The Ising ferromagnet in a field on a three-dimensional net with coordination 3, 4 and 5, from its Lee–Yang zeros

The infinite net has sites A to E in each cell (r₁,r₂,r₃). The bonds are A–B(0,−1,0), A–C, A–C(0,0,−1), B–D, B–D(0,0,−1), C–D, C–E, C–E(0,0,−1), D–E(−1,0,0) and their translates, where a bare letter means cell 0. Relative to all spins up, each bond of unlike spins has weight u = e^(−2βJ) = 1/2, and each down spin z = e^(−2βh) = 1/2. Bound p = lim (ln Z)/N per site.

Bounds, including that on the zeros' angle, are rounded outwards (lower ones down, upper ones up). Gaps come from the printed numbers.

By Lee and Yang all zeros lie at z = e^(iθ), so p is the mean of g(x) = ½ ln(1/4 + (1/2)x) over x = 2 − 2cos θ in [0, 4], and g's derivatives alternate in sign. The cluster expansion p = Σ bₖzᵏ gives cₖ = ⟨cos kθ⟩ = −k bₖ, and then ⟨x⟩ = 2 − 2c₁, ⟨x²⟩ = 6 − 8c₁ + 2c₂, and so on.

A cell has three sites of coordination 3, one site of coordination 4 and one site of coordination 5, nine bonds, no triangles and one four-ring. Expanding the density of down spins on Weitz's tree of self-avoiding walks gives, per cell of five sites:
5b₁ = 3u³ + u⁴ + u⁵, so c₁ = −3/32
5b₂ = u⁴ + 3u⁵ + (3/2)u⁶ − 2u⁷ − (9/2)u⁸ − u⁹ − (1/2)u¹⁰, so c₂ = −59/1024
5b₃ = 5u⁶ + 7u⁷ − 4u⁸ − 20u⁹ − 10u¹⁰ + 7u¹¹ + (25/3)u¹² + 7u¹³ + u¹⁴ + (1/3)u¹⁵, so c₃ ≈ −0.04484
5b₄ = 5u⁷ + (31/2)u⁸ + 12u⁹ − (115/2)u¹⁰ − 81u¹¹ + (119/4)u¹² + 92u¹³ + 59u¹⁴ − 7u¹⁵ − (153/4)u¹⁶ − 20u¹⁷ − (19/2)u¹⁸ − u¹⁹ − (1/4)u²⁰, so c₄ ≈ −0.03876
5b₅ = 3u⁸ + 25u⁹ + 78u¹⁰ − 95u¹¹ − 385u¹² − 44u¹³ + 525u¹⁴ + (2388/5)u¹⁵ − 36u¹⁶ − 464u¹⁷ − 340u¹⁸ − 18u¹⁹ + (586/5)u²⁰ + 107u²¹ + 37u²² + 12u²³ + u²⁴ + (1/5)u²⁵, so c₅ ≈ −0.03234
5b₆ = 2u⁹ + 35u¹⁰ + 204u¹¹ − (91/6)u¹² − 1123u¹³ − (1871/2)u¹⁴ + 1612u¹⁵ + 3104u¹⁶ + 884u¹⁷ − 3232u¹⁸ − 3754u¹⁹ − 152u²⁰ + (6715/3)u²¹ + (3763/2)u²² + 434u²³ − (887/2)u²⁴ − 437u²⁵ − (457/2)u²⁶ − (178/3)u²⁷ − (29/2)u²⁸ − u²⁹ − (1/6)u³⁰, so c₆ ≈ −0.03000
The next cₖ are about −0.0271, −0.0250, −0.0230, −0.0207, −0.0187, −0.0171.

For k = 0, 1, …, the moments mₖ = ⟨xᵏ⟩ begin 1, 35/16, 3397/512, 1819507/81920, then about 77.9134, 280.872. The means of (4 − x)xᵏ begin 29/16, 1083/512, 354573/81920, then about 10.9297, 30.7814. These means, and the rules and series below, use the unrounded cₖ.

A Gauss, Radau or Lobatto rule replaces the spectrum by a few weighted nodes with the same moments up to order K, fixing none, one or both ends of x's range as nodes. The others are the roots of a polynomial that is orthogonal under the weight which vanishes at those ends. The rule integrates a Hermite interpolant of g, whose remainder has one sign, so rules with a node at 0 give lower bounds and the others upper bounds.
K = 1: Lobatto gives (29/64) g(0) + (35/64) g(4) ≈ −0.3141 + 0.2217, so p ≥ −0.093.
   Gauss gives g(35/16), so p ≤ 0.148.
K = 2: Radau gives (947/3397) g(0) + 0.72122 g(3.0330) ≈ −0.19323 + 0.20519, so p ≥ 0.011.
   Radau gives 0.6398 g(1083/928) + (947/2629) g(4) ≈ −0.058 + 0.146, so p ≤ 0.088.
K = 3: Lobatto gives 0.1947 g(0) + 0.5291 g(2.046) + 0.2762 g(4) ≈ −0.1350 + 0.0639 + 0.1120, so p ≥ 0.040.
   Gauss, from the roots of 606080x² − 2522228x + 1496175, gives 0.4609 g(0.7166) + 0.5391 g(3.445) ≈ −0.1146 + 0.1831, so p ≤ 0.069.
K = 4: Radau, from the roots of x² − 5.053x + 5.173, gives 0.1457 g(0) + 0.4139 g(1.426) + 0.4404 g(3.627) ≈ −0.1010 − 0.0078 + 0.1595, so p ≥ 0.050.
   Radau, from the roots of x² − 3.161x + 1.301, gives 0.35539 g(0.4864) + 0.42535 g(2.675) + 0.21926 g(4) ≈ −0.1256 + 0.0983 + 0.0889, so p ≤ 0.062.

Gaps are relative to the last row's midpoint, p ≈ 0.0569, and some odd K are skipped.
K | p ≥ | p ≤ | gap/p
5 | 0.0543 | 0.0589 | 8.1%
6 | 0.0558 | 0.0578 | 3.5%
7 | 0.05642 | 0.05725 | 1.5%
8 | 0.05667 | 0.05705 | 0.67%
10 | 0.056841 | 0.056915 | 0.13%
12 | 0.056873 | 0.056889 | 0.028%
These rules and 12 exact moments took 7 s. Up to K = 1 the lower rules don't beat the trivial p ≥ 0. The cluster expansion begins 3/64 + 59/8192 + 2449/1310720 + 40643/67108864 ≈ 0.05655. Over a range of z, until the bounds grow wide, K = 8 gives:
z | p ≥ | p ≤
1/10 | 0.009679 | 0.009680
1/4 | 0.025516 | 0.025518
1/2 | 0.05667 | 0.05705
3/4 | 0.092 | 0.105

The magnetization is M = ⟨(3/4)/(1/4 + (1/2)x)⟩. That function's derivatives have the opposite signs, so the K = 12 rules swap sides and give 0.85747 ≤ M ≤ 0.85787. The lowest node of the upper rule for p, x = 0.0954, proves that zeros come within 0.311 radians of z = 1.